Slicing a valley into transverse oscillators

(a) A particle in two dimensions has H = −∇² + V with V = 2x⁴ − x²/2 + 9x⁴y² (ħ²/2m = 1). E₀ is its lowest energy. Bound E₀ from below by solving for y at fixed x, and from above by a trial state.
(b) As in (a), with V = 2x⁴ − x² + 9x⁴y².
(c) As in (a), with V = 2x⁴ − 3x² + 9x⁴y².

Bounds are rounded outwards (lower ones down, upper ones up). Gaps and percentages come from the rounded numbers as printed.

(a) At fixed x the y oscillator has energy at least 3x². So E₀ is at least the lowest level of a particle on the line, for which now V = 2x⁴ + 5x²/2. Its ground state is even, so work on x > 0. For real W(x), integrating ‖ψ′ + Wψ‖² by parts gives H = A†A + U, with A = d/dx + W and U = V + W′ − W² (W(0) = 0 leaves no boundary term). As A†A ≥ 0, E₀ ≥ inf U, and a number lies under U if the difference can be written with no negative term.

With W = ax, U = 2x⁴ + (5/2 − a²)x² + a, and inf U is largest near a = 1.89. For W = 2x,
  W′ = 2 and W² = 4x²
  U = 2x⁴ − 3x²/2 + 2
  U − 55/32 = 2x⁴ − 3x²/2 + 9/32 = 2(x² − 3/8)² ≥ 0
so E₀ ≥ 55/32 > 1.71.

With W = bx² + ax, U = (2 − b²)x⁴ − 2abx³ + (5/2 − a²)x² + 2bx + a, and inf U is largest near a = 1.87 and b = 0.329. For W = x²/2 + 11x/6,
  W′ = x + 11/6 and W² = x⁴/4 + 11x³/6 + 121x²/36
  U = 7x⁴/4 − 11x³/6 − 31x²/36 + x + 11/6
  U − 11/6 = 7x⁴/4 − 11x³/6 − 31x²/36 + x = (7/4)x²(x − 5/6)² + (13/12)x(x − 23/24)² + 35x/6912 ≥ 0
so E₀ ≥ 11/6 > 1.83.

Upper bound, in the plane. Under ψ², let x and y be independent Gaussians with variances α and β, and means 0. The Gaussian has ⟨H⟩ = 1/(4α) + 1/(4β) + 6α² − α/2 + 27α²β, and α = 1/6 and β = 2/3 give E₀ ≤ 3/2 + 3/8 + 1/12 + 1/2 = 59/24 < 2.46.

So 1.83 ≤ E₀ ≤ 2.46, a gap of 28% of the zero-point energy (2.27). Numerically (uncertified) E₀ ≈ 2.240. On the same scale the lower bounds 1.71 and 1.83 miss it by 23% and 18%, and the upper by 9.7%. The problem on the line has its level near 1.967, so slicing causes 67% of the best lower bound's miss.

(b) At fixed x the y oscillator has energy at least 3x². So E₀ is at least the lowest level of a particle on the line, for which now V = 2x⁴ + 2x².

With W = ax, U = 2x⁴ + (2 − a²)x² + a, and inf U is largest near a = 1.77. For W = 5x/3,
  W′ = 5/3 and W² = 25x²/9
  U = 2x⁴ − 7x²/9 + 5/3
  U − 119/75 = 2x⁴ − 7x²/9 + 2/25 = 2(x² − 1/5)² + x²/45 ≥ 0
so E₀ ≥ 119/75 > 1.58.

With W = bx² + ax, U = (2 − b²)x⁴ − 2abx³ + (2 − a²)x² + 2bx + a, and inf U is largest near a = 1.75 and b = 0.353. For W = x²/4 + 7x/4,
  W′ = x/2 + 7/4 and W² = x⁴/16 + 7x³/8 + 49x²/16
  U = 31x⁴/16 − 7x³/8 − 17x²/16 + x/2 + 7/4
  U − 410/243 = 31x⁴/16 − 7x³/8 − 17x²/16 + x/2 + 61/972 = (x − 2/3)²(31x²/16 + 223x/144 + 61/432) + 23x³/144 ≥ 0
so E₀ ≥ 410/243 > 1.68.

Upper bound, in the plane. The Gaussian has ⟨H⟩ = 1/(4α) + 1/(4β) + 6α² − α + 27α²β, and α = 1/6 and β = 2/3 give E₀ ≤ 3/2 + 3/8 + 1/2 = 19/8 < 2.38.

So 1.68 ≤ E₀ ≤ 2.38, a gap of 31% of the zero-point energy (2.26). Numerically (uncertified) E₀ ≈ 2.130. On the same scale the lower bounds 1.58 and 1.68 miss it by 24% and 20%, and the upper by 11%. The problem on the line has its level near 1.853, so slicing causes 62% of the best lower bound's miss.

(c) At fixed x the y oscillator has energy at least 3x². So E₀ is at least the lowest level of a particle on the line, for which now V = 2x⁴.

With W = ax, U = 2x⁴ − a²x² + a, and inf U is largest near a = 1.26. For W = x,
  W′ = 1 and W² = x²
  U = 2x⁴ − x² + 1
  U − 7/8 = 2x⁴ − x² + 1/8 = 2(x² − 1/4)² ≥ 0
so E₀ ≥ 7/8 > 0.87.

With W = bx² + ax, U = (2 − b²)x⁴ − 2abx³ − a²x² + 2bx + a, and inf U is largest near a = 1.19 and b = 0.500. For W = 2x²/5 + 6x/5,
  W′ = 4x/5 + 6/5 and W² = 4x⁴/25 + 24x³/25 + 36x²/25
  U = 46x⁴/25 − 24x³/25 − 36x²/25 + 4x/5 + 6/5
  U − 9/8 = (x − 3/4)²(46x²/25 + 16x/9 + 2/15) + x³/45 + 7x²/120 ≥ 0
so E₀ ≥ 9/8 > 1.12.

Upper bound, in the plane. The Gaussian has ⟨H⟩ = 1/(4α) + 1/(4β) + 6α² − 3α + 27α²β, and α = 1/4 and β = 1/2 give E₀ ≤ 1 + 1/2 − 3/8 + 27/32 = 63/32 < 1.97.

So 1.12 ≤ E₀ ≤ 1.97, a gap of 31% of the zero-point energy (2.76). Numerically (uncertified) E₀ ≈ 1.632. On the same scale the lower bounds 0.87 and 1.12 miss it by 28% and 19%, and the upper by 12%. The problem on the line has its level near 1.336, so slicing causes 58% of the best lower bound's miss.